Local energies for two electrons on a graph of five sites and seven bonds

The bonds ⟨ij⟩ are 1–2, 1–3, 2–3, 2–4, 2–5, 3–4, 3–5. An up and a down electron hop with amplitude −t, and have energy U on the same site and V on bonded sites. Enclose the lowest eigenvalue E₀ for
  (a) t = 1 on 2–3 and 2 elsewhere; U = −8; V = 3
  (b) t = 3; U = 4; V = 2
  (c) t = 1; U = 6; V = 2

Bounds are rounded outwards (lower ones down, upper ones up). Percentages come from the rounded numbers as printed.

(a) Let ψ depend on the particles' sites, in the order named. No off-diagonal element is positive, so by Perron–Frobenius some ground state is nonnegative and has every symmetry. Up to the site permutations (1 4 5), (1 4) and (2 3), and exchanging the electrons, the amplitudes (with their weights) are ψ₁ on [1,1] (3), ψ₂ on [1,2] (12), ψ₃ on [1,4] (6), ψ₄ on [2,2] (2), ψ₅ on [2,3] (2). The weight w counts the configurations that share an amplitude. H is symmetric for the squared norm Σ wψ², and ⟨H⟩ = Σ wψ(Hψ)/Σ wψ². On the amplitudes, H acts as
  (Hψ)₁ = −8ψ₁ − 8ψ₂
  (Hψ)₂ = −2ψ₁ + 2ψ₂ − 4ψ₃ − 2ψ₄ − 2ψ₅
  (Hψ)₃ = −8ψ₂
  (Hψ)₄ = −12ψ₂ − 8ψ₄ − 2ψ₅
  (Hψ)₅ = −12ψ₂ − 2ψ₄ + 3ψ₅
The row sums are −16, −8, −8, −22, −11, so E₀ ≥ −22 (Gershgorin).

For any positive ψ, the lowest level is a weighted average of the entry-by-entry ratios Hψ/ψ, as the overlap of ψ with that nonnegative ground state shows. So the least ratio is a lower bound (Barta), while ⟨H⟩ is an upper bound. ψ = (3, 2, 2, 5, 2) gives Hψ = (−40, −24, −16, −68, −28), with ratios of about −13.33, −12, −8, −13.6, −14. The least gives E₀ ≥ −14, and ⟨H⟩ = (−360 − 576 − 192 − 680 − 112)/(27 + 48 + 24 + 50 + 8) = −1920/157 ≤ −12.2292.

ψ = (11, 6, 4, 18, 7) gives Hψ = (−136, −76, −48, −230, −87), with ratios of about −12.36, −12.67, −12, −12.78, −12.43. The least gives E₀ ≥ −115/9 ≥ −12.7778, and ⟨H⟩ = (−4488 − 5472 − 1152 − 8280 − 1218)/(363 + 432 + 96 + 648 + 98) ≤ −12.5901.

ψ = (38, 22, 14, 69, 26) gives Hψ = (−480, −278, −176, −868, −324), with ratios of about −12.63, −12.64, −12.57, −12.58, −12.46. The least gives E₀ ≥ −139/11 ≥ −12.6364, and ⟨H⟩ = (−54720 − 73392 − 14784 − 119784 − 16848)/(4332 + 5808 + 1176 + 9522 + 1352) ≤ −12.5970.

Hence −12.6364 ≤ E₀ ≤ −12.5970, a gap of 0.86% of the trial energy's depth below the best unsymmetrized configuration (at −8). Numerically (uncertified) E₀ ≈ −12.5972, so the lower bound has over 99% of the slack.

(b) Now
  (Hψ)₁ = 4ψ₁ − 12ψ₂
  (Hψ)₂ = −3ψ₁ − ψ₂ − 6ψ₃ − 3ψ₄ − 3ψ₅
  (Hψ)₃ = −12ψ₂
  (Hψ)₄ = −18ψ₂ + 4ψ₄ − 6ψ₅
  (Hψ)₅ = −18ψ₂ − 6ψ₄ + 2ψ₅
The row sums are −8, −16, −12, −20, −22, so E₀ ≥ −22.

ψ = (3, 4, 3, 6, 6) gives Hψ = (−36, −67, −48, −84, −96), with ratios −12, −16.75, −16, −14, −16. The least gives E₀ ≥ −67/4 = −16.75, and ⟨H⟩ = (−324 − 3216 − 864 − 1008 − 1152)/(27 + 192 + 54 + 72 + 72) = −2188/139 ≤ −15.7410.

ψ = (5, 8, 6, 11, 12) gives Hψ = (−76, −128, −96, −172, −186), with ratios of about −15.2, −16, −16, −15.64, −15.5. The least gives E₀ ≥ −16, and ⟨H⟩ = (−1140 − 12288 − 3456 − 3784 − 4464)/(75 + 768 + 216 + 242 + 288) ≤ −15.8162.

ψ = (33, 54, 41, 73, 79) gives Hψ = (−516, −855, −648, −1154, −1252), with ratios of about −15.64, −15.83, −15.80, −15.81, −15.85. The least gives E₀ ≥ −1252/79 ≥ −15.8482, and ⟨H⟩ = (−51084 − 554040 − 159408 − 168484 − 197816)/(3267 + 34992 + 10086 + 10658 + 12482) ≤ −15.8191.

Hence −15.8482 ≤ E₀ ≤ −15.8191, a gap of 0.18% of the trial energy's depth below the best unsymmetrized configuration (at 0). Numerically E₀ ≈ −15.8192, so the lower bound has over 99% of the slack.

(c) Now
  (Hψ)₁ = 6ψ₁ − 4ψ₂
  (Hψ)₂ = −ψ₁ + ψ₂ − 2ψ₃ − ψ₄ − ψ₅
  (Hψ)₃ = −4ψ₂
  (Hψ)₄ = −6ψ₂ + 6ψ₄ − 2ψ₅
  (Hψ)₅ = −6ψ₂ − 2ψ₄ + 2ψ₅
The row sums are 2, −4, −4, −2, −6, so E₀ ≥ −6.

ψ = (1, 2, 2, 2, 3) gives Hψ = (−2, −8, −8, −6, −10), with ratios of about −2, −4, −4, −3, −3.33. The least gives E₀ ≥ −4, and ⟨H⟩ = (−6 − 192 − 96 − 24 − 60)/(3 + 48 + 24 + 8 + 18) = −378/101 ≤ −3.7425.

ψ = (6, 14, 15, 13, 19) gives Hψ = (−20, −54, −56, −44, −72), with ratios of about −3.33, −3.86, −3.73, −3.38, −3.79. The least gives E₀ ≥ −27/7 ≥ −3.8572, and ⟨H⟩ = (−360 − 9072 − 5040 − 1144 − 2736)/(108 + 2352 + 1350 + 338 + 722) = −9176/2435 ≤ −3.7683.

ψ = (27, 66, 70, 59, 89) gives Hψ = (−102, −249, −264, −220, −336), with ratios of about −3.78, −3.77, −3.77, −3.73, −3.78. The least gives E₀ ≥ −34/9 ≥ −3.7778, and ⟨H⟩ = (−8262 − 197208 − 110880 − 25960 − 59808)/(2187 + 52272 + 29400 + 6962 + 15842) ≤ −3.7699.

Hence −3.7778 ≤ E₀ ≤ −3.7699, a gap of 0.21% of the trial energy's depth below the best unsymmetrized configuration (at 0). Numerically E₀ ≈ −3.77000, so the lower bound has 99% of the slack.